A correlation in the Ising model with couplings of both signs in a field on the square-centred square–octagon lattice with two types of bond

The infinite square-centred square–octagon lattice has sites A to E in each cell (x,y). With a bare letter meaning cell 0, the bonds of type 1 are the translates of A–C, A–E(0,−1), B–C, B–D(−1,0), C–D and C–E; those of type 2 are the translates of A–B, A–D, B–E and D–E. Each site has a spin + or −, and δᵢⱼ is 1 for equal spins and 0 otherwise, while uᵢ is 1 for + and 0 for −. The Boltzmann weight has a factor (3/2)^δᵢⱼ for each bond of type 1, (1/2)^δᵢⱼ for each bond of type 2 and (3/2)^uᵢ for each site. Up to a shift of the energy's zero, that is H = −ΣJσᵢσⱼ − hΣσᵢ with βJ₁ = 0.203, βJ₂ = −0.347 and βh = 0.203. Bound ⟨δᵢⱼ⟩ on sites B and D(−1,0), averaged over the lattice's symmetries, in any periodic Gibbs state.

Bounds are rounded outwards (lower ones down, upper ones up), and the gaps between them come from the printed numbers.

Averaging over lattice symmetries keeps a state Gibbs. In a Gibbs state any finite set of free sites has Boltzmann probabilities given its boundary (the Dobrushin–Lanford–Ruelle equations), but the boundary's distribution is unknown. So any quantity's average lies between its least and greatest conditional mean, and terms that average to zero by symmetry may be added to it first. The tables give these conditional means, with one boundary state for each distinct row of means, and in each ⟨X⟩ is the wanted average.

Let site 0 = A be free, with the boundary 1 = C, 2 = E(0,−1), 3 = B, 4 = D. Take X = δ₀₂, Y = u₀ and V = (u₂ + u₃ + u₄)/3. By symmetry ⟨Y⟩ = ⟨V⟩.
boundary | odds +:− | X | Y | V | X + (1/11)(Y − V) | X − (1/14)(Y − V)
++++ | 27:32 | 27/59 | 27/59 | 1 | 0.408 | 0.496
+++− | 27:8 | 27/35 | 27/35 | 2/3 | 0.781 | 0.764
++−− | 27:2 | 27/29 | 27/29 | 1/3 | 0.985 | 0.888
+−++ | 3:8 | 8/11 | 3/11 | 2/3 | 0.691 | 0.755
+−+− | 3:2 | 2/5 | 3/5 | 1/3 | 0.424 | 0.381
+−−− | 6:1 | 1/7 | 6/7 | 0 | 0.221 | 0.082
−+++ | 3:8 | 3/11 | 3/11 | 1 | 25/121 | 0.325
−++− | 3:2 | 3/5 | 3/5 | 2/3 | 0.594 | 0.605
−+−− | 6:1 | 6/7 | 6/7 | 1/3 | 0.905 | 0.820
−−++ | 1:6 | 6/7 | 1/7 | 2/3 | 0.810 | 263/294
−−+− | 2:3 | 3/5 | 2/5 | 1/3 | 0.606 | 0.595
−−−− | 8:3 | 3/11 | 8/11 | 0 | 0.339 | 0.221
X + (1/11)(Y − V) is least at −+++, so ⟨X⟩ ≥ 25/121. X − (1/14)(Y − V) is greatest at −−++, so ⟨X⟩ ≤ 263/294.

Let sites 0 = A and 1 = B be free, with the boundary 2 = C, 3 = E(0,−1), 4 = D, 5 = D(−1,0), 6 = E. Take X = (δ₀₃ + δ₁₅)/2, Y = (δ₀₅ + δ₁₃)/2 and V = (δ₃₄ + δ₅₆)/2. By symmetry ⟨Y⟩ = ⟨V⟩.
boundary | odds ++:+−:−+:−− | X | Y | V | X − (3/16)(Y − V) | X − (4/11)(Y − V)
+++++ | 729:864:864:256 | 0.5872 | 0.5872 | 1 | 0.665 | 0.737
++++− | 729:216:864:64 | 0.6775 | 0.6775 | 1/2 | 0.644 | 0.613
+++−+ | 81:216:96:64 | 577/914 | 337/914 | 1/2 | 0.656 | 0.679
+++−− | 81:54:96:16 | 205/494 | 289/494 | 1 | 0.493 | 0.566
++−+− | 729:216:216:16 | 0.803 | 0.803 | 0 | 0.652 | 0.511
++−−+ | 81:216:24:16 | 529/674 | 145/674 | 0 | 0.745 | 0.707
++−−− | 81:54:24:4 | 193/326 | 133/326 | 1/2 | 0.609 | 0.625
+−+−+ | 9:24:24:16 | 40/73 | 40/73 | 0 | 65/146 | 0.349
+−+−− | 9:6:24:4 | 19/43 | 19/43 | 1/2 | 0.453 | 0.463
+−−−− | 9:6:6:1 | 7/22 | 7/22 | 1 | 0.446 | 0.566
−++++ | 9:24:24:16 | 33/73 | 33/73 | 1 | 0.555 | 0.651
−+++− | 9:6:24:4 | 24/43 | 24/43 | 1/2 | 0.547 | 0.537
−++−+ | 3:18:8:12 | 51/82 | 31/82 | 1/2 | 0.645 | 0.666
−++−− | 6:9:16:6 | 15/37 | 22/37 | 1 | 0.481 | 0.553
−+−+− | 9:6:6:1 | 15/22 | 15/22 | 0 | 0.554 | 0.434
−+−−+ | 3:18:2:3 | 21/26 | 5/26 | 0 | 0.772 | 211/286
X − (3/16)(Y − V) is least at +−+−+, so ⟨X⟩ ≥ 65/146. X − (4/11)(Y − V) is greatest at −+−−+, so ⟨X⟩ ≤ 211/286.

Let sites 0 = A, 1 = B and 2 = C be free, with the boundary 3 = E(0,−1), 4 = D, 5 = D(−1,0), 6 = E. Take X = (δ₀₃ + δ₁₅)/2, Y = (δ₀₅ + δ₁₃)/2 and V = (δ₃₄ + δ₅₆)/2. By symmetry ⟨Y⟩ = ⟨V⟩.
boundary | X | Y | V | X − (3/17)(Y − V) | X − (4/11)(Y − V)
++++ | 0.557 | 0.557 | 1 | 0.635 | 0.718
+++− | 369/581 | 369/581 | 1/2 | 0.611 | 0.586
++−+ | 39/62 | 23/62 | 1/2 | 0.652 | 0.676
++−− | 65/158 | 93/158 | 1 | 0.484 | 0.561
+−+− | 351/473 | 351/473 | 0 | 0.611 | 0.472
+−−+ | 173/218 | 45/218 | 0 | 0.757 | 1723/2398
+−−− | 169/278 | 109/278 | 1/2 | 0.627 | 0.647
−+−+ | 312/535 | 312/535 | 0 | 4368/9095 | 0.371
−+−− | 21/43 | 21/43 | 1/2 | 0.490 | 0.493
−−−− | 31/79 | 31/79 | 1 | 0.500 | 0.613
X − (3/17)(Y − V) is least at −+−+, so ⟨X⟩ ≥ 4368/9095. X − (4/11)(Y − V) is greatest at +−−+, so ⟨X⟩ ≤ 1723/2398.

Using every such identity gives a linear program for the boundary states' probabilities. Each row below adds one set of free sites, which replaces any that it contains. Gaps are relative to |⟨δᵢⱼ⟩ − 1/2|, the distance from random states, which is 0.110 at the last row's midpoint.
region added | unknowns | ⟨δᵢⱼ⟩ ≥ | ⟨δᵢⱼ⟩ ≤ | gap | time
each single site | 18 | 0.441 | 0.784 | 312% | 0.02 s
A, C | 12 | 0.447 | 0.752 | 277% | 0.02 s
A, B | 32 | 0.528 | 0.710 | 165% | 0.03 s
E(0,−1), A | 56 | 0.531 | 0.710 | 163% | 0.05 s
A, C, E | 53 | 0.552 | 0.669 | 106% | 0.04 s
A, B, C | 43 | 0.552 | 0.669 | 106% | 0.04 s
A, B, C, D | 36 | 0.563 | 0.669 | 96% | 0.03 s
A, B, C, D, E | 30 | 0.563 | 0.669 | 96% | 0.02 s
A, C, E, A(0,1), C(0,1), E(0,1) | 30 | 0.572 | 0.646 | 67% | 0.04 s
A, B, C, D, E, A(0,1), C(0,1) | 64 | 0.593 | 0.627 | 31% | 0.1 s

In row 10, the range is [0.542, 0.698] from one region and its own symmetries alone, [0.588, 0.633] with identities between single sites and [0.593, 0.627] with those between pairs. With the weight (3/2)^(δᵢⱼ) changed to w^(δᵢⱼ), row 10 gives [0.533, 0.547] at w = 8/7, [0.552, 0.574] at w = 5/4, [0.660, 0.699] at w = 2 and [0.753, 0.781] at w = 3.